Weighted Anderson clusters for the spin-1 Heisenberg bond-alternating chain with four-spin exchange

Each cell n ∈ ℤ has spins aₙ and bₙ of length 1 (ħ = 1), and

H = Σₙ [aₙ·bₙ + 0.5 bₙ·aₙ₊₁ + 0.25 [(aₙ·bₙ)(aₙ₊₁·bₙ₊₁) + (bₙ·aₙ₊₁)(bₙ₊₁·aₙ₊₂)]].

Bound the ground-state energy per cell, e, by sharing each coupling among its copies in a finite cluster, equally and then optimally.

Gaps come from the printed, rounded bounds.

If the translates of K add up to H, then e is at least K's lowest level. All bounds are verified and rounded outwards. On the consecutive sites a₁, b₁, a₂, b₂, a₃ (written a₁…a₃), equal shares give

K = (1/2) (a₁·b₁ + a₂·b₂) + (1/4) [b₁·a₂ + b₂·a₃ + (a₁·b₁)(a₂·b₂) + (b₁·a₂)(b₂·a₃)].

The lowest sectors of K begin at −1.25 for total spin 0 (6 multiplets), −1.6334 for 1 (15), −1.437 for 2 (15) and −1.404 for 3 (10). So e ≥ −1.634.

The lowest multiplet has ⟨a₁·b₁⟩ = −1.79 and ⟨a₂·b₂⟩ = −0.19; ⟨b₁·a₂⟩ = 0.78 and ⟨b₂·a₃⟩ = −1.96. To first order, moving part of a positive coupling to a copy with a higher mean raises the level. Optimizing and rounding gives

K = 0.47 a₁·b₁ + 0.53 a₂·b₂ + 0.29 b₁·a₂ + 0.21 b₂·a₃ + 0.25 (a₁·b₁)(a₂·b₂) + 0.25 (b₁·a₂)(b₂·a₃).

The lowest sectors of K begin at −1.201 for total spin 0, −1.494 for 1, −1.508 for 2 and −1.5113 for 3. So e ≥ −1.512. This cluster's −1.501 in the table below uses the shares before rounding.

Matrix-product states of bond dimension χ give e ≤ −1.347 (χ = 2), −1.373 (χ = 4), −1.377 (χ = 8), −1.378 (χ = 16) and −1.379 (χ = 32 to 48). For 7 of the 10 clusters tried, picked by their results, the table has the lower bound with equal shares, that level's total spin, and the bound with optimized shares. A gap is the distance to −1.379 as a fraction of |e| ≈ 1.379.

cluster | spins | states | equal shares | total spin | gap | optimized | gap | time
a₁…a₃ | 5 | 243 | −1.634 | 1 | 18% | −1.501 | 8.8% | 0.05 s
b₁…a₄ | 6 | 729 | −1.687 | 2 | 22% | −1.450 | 5.1% | 0.08 s
a₁…a₄ | 7 | 2187 | −1.804 | 3 | 31% | −1.428 | 3.6% | 0.4 s
a₁…b₄ | 8 | 6561 | −1.635 | 2 | 19% | −1.415 | 2.6% | 1 s
b₁…a₅ | 8 | 6561 | −1.744 | 4 | 26% | −1.408 | 2.1% | 2 s
a₁…a₅ | 9 | 19683 | −1.629 | 3 | 18% | −1.401 | 1.6% | 7 s
b₁…b₅ | 9 | 19683 | −1.629 | 3 | 18% | −1.401 | 1.6% | 7 s

So −1.401 ≤ e ≤ −1.379. The lower bound comes from the row a₁…a₅, by a separate certificate that is not printed. Optimized, a₁…a₃ already beats the −1.629 of nine spins with equal shares. On a₁…a₄ optimizing gains 0.376. With the rest kept equal, reweighting aₙ·bₙ alone recovers 48% of the unrounded gain; bₙ·aₙ₊₁ alone, 12%; (aₙ·bₙ)(aₙ₊₁·bₙ₊₁) and (bₙ·aₙ₊₁)(bₙ₊₁·aₙ₊₂) alone, 6% (separate gains need not add up).

On b₁…b₅, the rounded shares below, listed from left to right, prove e ≥ −1.404. This cluster's −1.401 in the table above uses the shares before rounding. At the optimum, some state of the lowest level gives all copies of a term one mean. The means are uncertified.

term | copies' means at equal shares | new shares | common mean at the optimum | trial state
aₙ·bₙ | −1.30, −1.10, 0.34, −1.97 | 0.19, 0.42, 0.32, 0.07 | −1.224 | −1.297
bₙ·aₙ₊₁ | −1.61, 0.68, −1.52, 0.07 | 0.05, 0.15, 0.2, 0.1 | −0.400 | −0.356
(aₙ·bₙ)(aₙ₊₁·bₙ₊₁) | 1.25, −1.37, −0.70 | 0.1, 0.11, 0.04 | 1.360 | 1.752
(bₙ·aₙ₊₁)(bₙ₊₁·aₙ₊₂) | −1.24, −1.38, −0.44 | 0.04, 0.12, 0.09 | −1.267 | −1.368

Periodic rings have the uncertified energies per cell −1.3854 for 4 cells (inside [−1.401, −1.379]) and −1.3580 for 5 (above).

With coupling J on (aₙ·bₙ)(aₙ₊₁·bₙ₊₁) and (bₙ·aₙ₊₁)(bₙ₊₁·aₙ₊₂), the cluster a₁…a₃ has these rounded best shares. The upper bounds use χ ≤ 16.

J | equal-share bound | shares of aₙ·bₙ | bₙ·aₙ₊₁ | e ≥ | e ≤
0.125 | −1.772 | 0.25, 0.75 | 0.25, 0.25 | −1.719 | −1.700
0.375 | −1.914 | 0.49, 0.51 | 0.28, 0.22 | −1.833 | −1.564
0.5 | −2.270 | 0.5, 0.5 | 0.28, 0.22 | −2.206 | −1.870
0.75 | −3.030 | 0.5, 0.5 | 0.27, 0.23 | −2.978 | −2.532